Bounds on ⟨1/r₂⟩ and ⟨1/r₁₂⟩ in the lowest D state of charges −2, −1, +6 with masses 1, 1, ∞

Particles 1, 2 and 3 have charges −2, −1, +6 and masses 1, 1, ∞, and move in continuous space. With ħ = 1,
H = p₁²/2 + p₂²/2 − 12/r₁ − 6/r₂ + 2/r₁₂,
where r₁ and r₂ are measured from particle 3.
The D sector has L = 2 and even parity. Enclose ⟨1/r₂⟩ and ⟨1/r₁₂⟩ in the lowest D state of the exact problem.

Bounds and intervals are rounded outwards (lower ends down, upper ends up). Percentages come from the printed bounds.

Let E(h) be the sector's lowest level for H + hO. The exact state of H is a trial function for it, so E(h) ≤ E(0) + h⟨O⟩, and for h > 0
(E(h) − E(0))/h ≤ ⟨O⟩ ≤ (E(0) − E(−h))/h.
Both sides need lower bounds on E(±h), but only an upper bound on E(0), which Rayleigh–Ritz gives. The lower bounds are Temple's E ≥ ⟨H⟩ − σ²/(ρ − ⟨H⟩), with σ² the variance of Lehmann's optimal function. The number ρ bounds the second level of H ± hO from below. It comes from a comparison atom with a fixed centre, by Bazley's projection, which replaces 1/r₁₂ by the inverse of the matrix of r₁₂ on a few hydrogenic states. If each energy is enclosed to within δ, then for small h the interval's width is about |E″|h + 2δ/h, and the two errors balance at h = √(2δ/|E″|).

O = 1/r₂ in the D state. The functions are
ψ = [w₂²P(Ω) + w₁w₂P(Ω − 2) + w₁²P(Ω − 4)] exp(−12r₁ − 1.7r₂) + [w₂²P(Ω − 1) + w₁w₂P(Ω − 2)] exp(−9.2r₁ − 9.2r₂),
where wⱼ = xⱼ + iyⱼ, and each P(n) is any polynomial of degree n in r₁, r₂, r₁₂ (absent for n < 0).
h | ⟨O⟩ at Ω = 2 (16 terms, 0.1 s) | ⟨O⟩ at Ω = 4 (76 terms, 1 s) | ⟨O⟩ at Ω = 5 (135 terms, 6 s)
0.2 | [0.422, 0.468] | [0.433, 0.456] | [0.433, 0.456]
0.06 | [0.405, 0.485] | [0.4405, 0.4486] | [0.4410, 0.4480]
0.02 | [0.33, 0.56] | [0.4414, 0.4476] | [0.4431, 0.4460]
0.006 | [0.08, 0.81] | [0.437, 0.452] | [0.4431, 0.4459]
0.002 | [−0.7, 1.6] | [0.424, 0.465] | [0.4414, 0.4476]
0.0006 | [−3.2, 4.1] | [0.37, 0.51] | [0.434, 0.455]
At h = −0.006, H + hO = 0.5p₁² + 0.5p₂² − 12/r₁ − 6.006/r₂ + 2/r₁₂. Without the repulsion its second level is 1s4d at −73.1273, and projecting on 9 states gives −72.5061, which rounds down to ρ = −72.507. The last column's entry at h = 0.006 comes from E(−0.006) ≥ −72.8916254, E(0) ≤ −72.8889503 and E(0.006) ≥ −72.8862912, and the others likewise from bounds that aren't shown. The Ritz functions themselves give ⟨O⟩ = 0.4458, 0.4445 and 0.4445, uncertified. Second differences of Ritz values give |E″| ≈ 0.11, so the balance predicts h ≈ 0.20 at Ω = 2 (δ = 0.0022), h ≈ 0.027 at Ω = 4 (δ = 3.9e-5) and h ≈ 0.010 at Ω = 5 (δ = 5.9e-6).

O = 1/r₁₂ in the D state.
h | ⟨O⟩ at Ω = 2 (16 terms, 0.1 s) | ⟨O⟩ at Ω = 4 (76 terms, 2 s) | ⟨O⟩ at Ω = 5 (135 terms, 7 s)
0.2 | [0.420, 0.466] | [0.433, 0.456] | [0.433, 0.456]
0.06 | [0.403, 0.484] | [0.4404, 0.4485] | [0.4410, 0.4479]
0.02 | [0.33, 0.56] | [0.4413, 0.4476] | [0.4430, 0.4459]
0.006 | [0.08, 0.81] | [0.437, 0.452] | [0.4431, 0.4458]
0.002 | [−0.7, 1.6] | [0.424, 0.465] | [0.4413, 0.4476]
0.0006 | [−3.2, 4.1] | [0.37, 0.51] | [0.434, 0.455]
At h = −0.006, H + hO = 0.5p₁² + 0.5p₂² − 12/r₁ − 6/r₂ + 1.994/r₁₂. Without the repulsion its second level is 1s4d at −73.1250, and projecting on 9 states gives −72.5061, which rounds down to ρ = −72.507. The last column's entry at h = 0.006 comes from E(−0.006) ≥ −72.8916250, E(0) ≤ −72.8889503 and E(0.006) ≥ −72.8862916, and the others likewise from bounds that aren't shown. The Ritz functions themselves give ⟨O⟩ = 0.4457, 0.4444 and 0.4444, uncertified. Second differences of Ritz values give |E″| ≈ 0.11, so the balance predicts h ≈ 0.20 at Ω = 2 (δ = 0.0022), h ≈ 0.027 at Ω = 4 (δ = 3.9e-5) and h ≈ 0.010 at Ω = 5 (δ = 5.9e-6).

What follows, from the best two ends in each table.
0.4431 ≤ ⟨1/r₂⟩ ≤ 0.4459, a width of 0.63% of its midpoint. By Jensen's inequality ⟨r₂⟩ ≥ 2.24.
0.4431 ≤ ⟨1/r₁₂⟩ ≤ 0.4458, a width of 0.61% of its midpoint. By Jensen's inequality ⟨r₁₂⟩ ≥ 2.24.